Sums of squares for the gap of a qutrit chain with a matrix-product ground state

On an infinite chain with the states |0⟩, |1⟩, |2⟩, Ω has amplitudes ⋯A(s₁)A(s₂)⋯, where
A(0) = [[0,1,0], [1,0,1], [0,1,0]]
A(1) = [[1,0,1], [0,1,0], [−1,0,−1]]
A(2) = [[0,1,0], [1,0,−1], [0,−1,0]]
In H = Σhᵢ, each h projects 3 adjacent sites on the kernel of their density matrix in Ω. Bound the bulk gap Δ.

All bounds are rounded outwards (lower ones down, upper ones up). The percentage width comes from the printed bounds, as does the percentage after “at least”, which is rounded down.

The entries of A(s₁)A(s₂)A(s₃) give the 3-site states that occur in Ω:
(1,1): |010⟩ + |012⟩ + 2|021⟩ + 2|100⟩ + 2|102⟩ + |210⟩ + |212⟩ + 2|221⟩
(1,2): 2|000⟩ + |011⟩ + 2|022⟩ + 2|101⟩ + 2|200⟩ + |211⟩ + 2|222⟩
(1,3): |010⟩ − |012⟩ + 2|021⟩ + 2|100⟩ − 2|102⟩ + |210⟩ − |212⟩ + 2|221⟩
(2,1): 2|000⟩ + 2|002⟩ + |110⟩ + |112⟩ + 2|121⟩ + 2|220⟩ + 2|222⟩
(2,2): 2|001⟩ + 2|100⟩ + |111⟩ + 2|122⟩ + 4|210⟩ + 2|221⟩
(2,3): 2|000⟩ − 2|002⟩ + |110⟩ − |112⟩ + 2|121⟩ + 2|220⟩ − 2|222⟩
(3,1): |010⟩ + |012⟩ + 2|021⟩ − 2|100⟩ − 2|102⟩ − |210⟩ − |212⟩ − 2|221⟩
(3,2): 2|000⟩ + |011⟩ + 2|022⟩ − 2|101⟩ − 2|200⟩ − |211⟩ − 2|222⟩
(3,3): |010⟩ − |012⟩ + 2|021⟩ − 2|100⟩ + 2|102⟩ − |210⟩ + |212⟩ − 2|221⟩
They span 9 of 27 dimensions. Products of length 2 span all 3×3 matrices and 3 sites have exactly 9 zero-energy states. So on any longer stretch those differ only by their end indices, and Ω is the infinite chain's only one. The range of h, split into the parts P that it does not mix, is the orthogonal complement, spanned by these orthogonal vectors (squared norms in brackets):
P₁: φ₁ = |020⟩ (1); φ₂ = |120⟩ (1); φ₃ = |201⟩ (1); φ₄ = |202⟩ (1)
P₂: φ₅ = |121⟩ − |220⟩ (2); φ₆ = 2|011⟩ − |022⟩ (5); φ₇ = 4|110⟩ − |121⟩ − |220⟩ (18); φ₈ = 45|000⟩ − 18|011⟩ − 36|022⟩ − 10|110⟩ − 20|121⟩ − 20|220⟩ (4545)
P₃: φ₉ = |001⟩ − |122⟩ (2); φ₁₀ = |100⟩ − |221⟩ (2); φ₁₁ = |001⟩ − 4|111⟩ + |122⟩ (18); φ₁₂ = 8|001⟩ + 3|100⟩ + 4|111⟩ + 8|122⟩ − 12|210⟩ + 3|221⟩ (306)
P₄: φ₁₃ = |101⟩ − |200⟩ (2); φ₁₄ = |002⟩ − 2|112⟩ (5); φ₁₅ = |101⟩ + |200⟩ − 4|211⟩ (18); φ₁₆ = 36|002⟩ + 20|101⟩ + 18|112⟩ + 20|200⟩ + 10|211⟩ − 45|222⟩ (4545)
P₅: φ₁₇ = 2|010⟩ − |021⟩ (5)
P₆: φ₁₈ = |102⟩ − 2|212⟩ (5)

The transfer map E(X) = ΣA(s)XA(s)ᵀ is [[1,1,2,1,1], [−1,−1,0,−1,−1], [2,0,1,0,2], [−1,−1,0,−1,−1], [1,1,2,1,1]] on X₁₁,X₁₃,X₂₂,X₃₁,X₃₃ and [[1,2,0,1], [2,1,1,0], [0,−1,−1,2], [−1,0,2,−1]] on X₁₂,X₂₁,X₂₃,X₃₂. From (x + 2)²x²(x − 2)²(x − 4)(x² + 3x + 4) = 0 its top eigenvalue is λ = 4, with left eigenvector L = [[3,0,1], [0,4,0], [1,0,3]] and right R = [[3,0,−1], [0,4,0], [−1,0,3]]. The next in modulus is 2, so the correlation length is 1.44.

Upper bound. Superpose, with phases zˣ = e^(ikx), the states in which site x has B in place of A, where B(0) = 3e₂₂, B(1) = e₁₂ + e₂₁ + e₂₃, B(2) = −e₁₃ + 3e₂₂ + e₃₁ in matrix units eᵢⱼ. A term of H feels only the copies with B under it, and each φ contributes:
φ | N = ⟨φ|BAA + zABA + z²AAB⟩ | tr(N†LNR)/‖φ‖²
φ₁ | 3ze₁₁ + 3ze₁₃ + 3ze₃₁ + 3ze₃₃ | 288
φ₂ | 3ze₂₁ + 3ze₂₃ | 144
φ₃ | (−1+3z+z²)e₁₂ + (1−3z−z²)e₃₂ | 176 − 32 cos 2k
φ₄ | (−1+3z+z²)e₁₁ + (1−3z−z²)e₁₃ + (1−3z−z²)e₃₁ + (−1+3z+z²)e₃₃ | 352 − 64 cos 2k
φ₅ | (1−z)e₁₁ + (1−z)e₁₃ + (5z−5z²)e₂₂ + (−1+z)e₃₁ + (−1+z)e₃₃ | 416 − 416 cos k
φ₆ | (−3z+3z²)e₁₁ + (3z+3z²)e₁₃ + (−3z+3z²)e₃₁ + (3z+3z²)e₃₃ | 864/5
φ₇ | (1−z)e₁₁ + (1−z)e₁₃ + (7z+5z²)e₂₂ + (−1+z)e₃₁ + (−1+z)e₃₃ | 608/9 + (544/9) cos k
φ₈ | (−70−83z+18z²)e₁₁ + (−70+133z+18z²)e₁₃ + (−130z+100z²)e₂₂ + (−20+137z+18z²)e₃₁ + (−20+353z+18z²)e₃₃ | 448.6 − 123.5 cos k − (1152/101) cos 2k
φ₉ | (−2+z+z²)e₁₂ + (−3z+3z²)e₂₁ + (3z+3z²)e₂₃ + (5z+z²)e₃₂ | 432 + 32 cos k − 32 cos 2k
φ₁₀ | (1−3z+5z²)e₁₂ + (−4+3z−2z²)e₂₁ + (−4+3z−2z²)e₂₃ + (−1+3z−5z²)e₃₂ | 512 − 576 cos k + 208 cos 2k
φ₁₁ | (−2+z+z²)e₁₂ + (3z−3z²)e₂₁ + (−3z−3z²)e₂₃ + (5z+z²)e₃₂ | 48 + (32/9) cos k − (32/9) cos 2k
φ₁₂ | (5+29z−7z²)e₁₂ + (−12+21z+18z²)e₂₁ + (−12−27z+18z²)e₂₃ + (−21+19z+23z²)e₃₂ | 3072/17 − (448/153) cos k − (8624/153) cos 2k
φ₁₃ | (1−3z+2z²)e₁₁ + (1−3z+2z²)e₁₃ + (−4+3z+z²)e₂₂ + (−1+3z−2z²)e₃₁ + (−1+3z−2z²)e₃₃ | 320 − 288 cos k − 32 cos 2k
φ₁₄ | (−2+z+z²)e₁₁ + (2−z−z²)e₁₃ + (5z+z²)e₃₁ + (−5z−z²)e₃₃ | 864/5 + (128/5) cos k − (128/5) cos 2k
φ₁₅ | (−1+3z−2z²)e₁₁ + (−1+3z−2z²)e₁₃ + (−4−z−7z²)e₂₂ + (1−3z+2z²)e₃₁ + (1−3z+2z²)e₃₃ | 640/9 + (32/9) cos k + (160/3) cos 2k
φ₁₆ | (−47+51z+131z²)e₁₁ + (7+69z+59z²)e₁₃ + (−80+70z+40z²)e₂₂ + (−25+165z−59z²)e₃₁ + (65−285z−131z²)e₃₃ | 389.0 − 2.859 cos k − 72.41 cos 2k
φ₁₇ | (z+5z²)e₁₂ + (z+5z²)e₃₂ | 832/5 + 64 cos k
φ₁₈ | (−4+z−3z²)e₂₁ + (4−z+3z²)e₂₃ | 832/5 − (448/5) cos k + (768/5) cos 2k
The sum 4523 − 1310 cos k + 85.60 cos 2k, over λ³tr(LR) = 2048, is the energy per site: 1.611 at k = 0. Copies 0,1,2,3 sites apart overlap by 21/8, 33/64, 111/128, 105/256, and the Fourier sum of all overlaps is the squared norm per site, 121/16. So Δ ≤ 0.214. The single mode Σₓe^(ikx)(Oₓ − ⟨O⟩)Ω with O = |0⟩⟨1| and k = 0 gives 1.05. Optimizing B on 1, 2, 3, 4 sites (18, 54, 162, 486 parameters, 2 s) gives Δ ≤ 0.212, 0.211, 0.205, 0.204 at k = 0.

Lower bounds. Let εₘ be the least nonzero level of m consecutive terms with open ends. Terms more than 2 apart commute, so their products are ≥ 0, and ‖h‖ ≤ 1. Squaring the block and adding its translates, as Knabe did, then gives Δ ≥ (mεₘ − 2²)/(m − 2), which no length below makes positive. More flexibly, a semidefinite program makes Σᵢⱼhᵢhⱼ/(m − |i − j|) − γΣhᵢ/m + Y⊗1 − 1⊗Y ≥ 0 on the block, where Y acts on the excited states of m − 1 terms, within each class of strings that they connect. Over all translates Y cancels and only distant products are missing, so H² ≥ γH and Δ ≥ γ.
m | largest matrix | εₘ ≥ | unknowns in Y | γ | seconds
3 | 50 | 0.2953 | 416 | 0.0288 | 0.3
4 | 138 | 0.1922 | 3955 | 0.171 | 17
5 | 391 | 0.2287 | – | not run | 0.4

What mattered at m = 3. Each version of that inequality is limited by a worst block state (uncertified), whose products at distance 0, 1, … add up to about the best γ, in units of its energy. With Y = 0 it has 38, 24, 38% of its energy on successive terms (averaged over degenerate states), whereas Y forces equal shares.
version | % of its energy in the leading parts of h | products by distance | γ
Y = 0 | P₁: 25.0, P₅: 24.4, P₆: 24.4, P₂: 13.1, the rest: 13.1 | 1.000, −0.414, −1.265 | none
full | P₁: 25, P₃: 19, P₂: 19, P₄: 19, the rest: 18 | 1.0000, −0.2027, −0.7685 | 0.0288
The best trial state puts 27, 18, 21, 18, 8, 8% of its energy in P₁, P₂, P₃, P₄, P₅, P₆.

So 0.171 ≤ Δ ≤ 0.204, a width of 16% of the upper bound. The level ε₅ exceeds Δ by at least 12%. A ring of 9 sites has gap 0.202 (uncertified).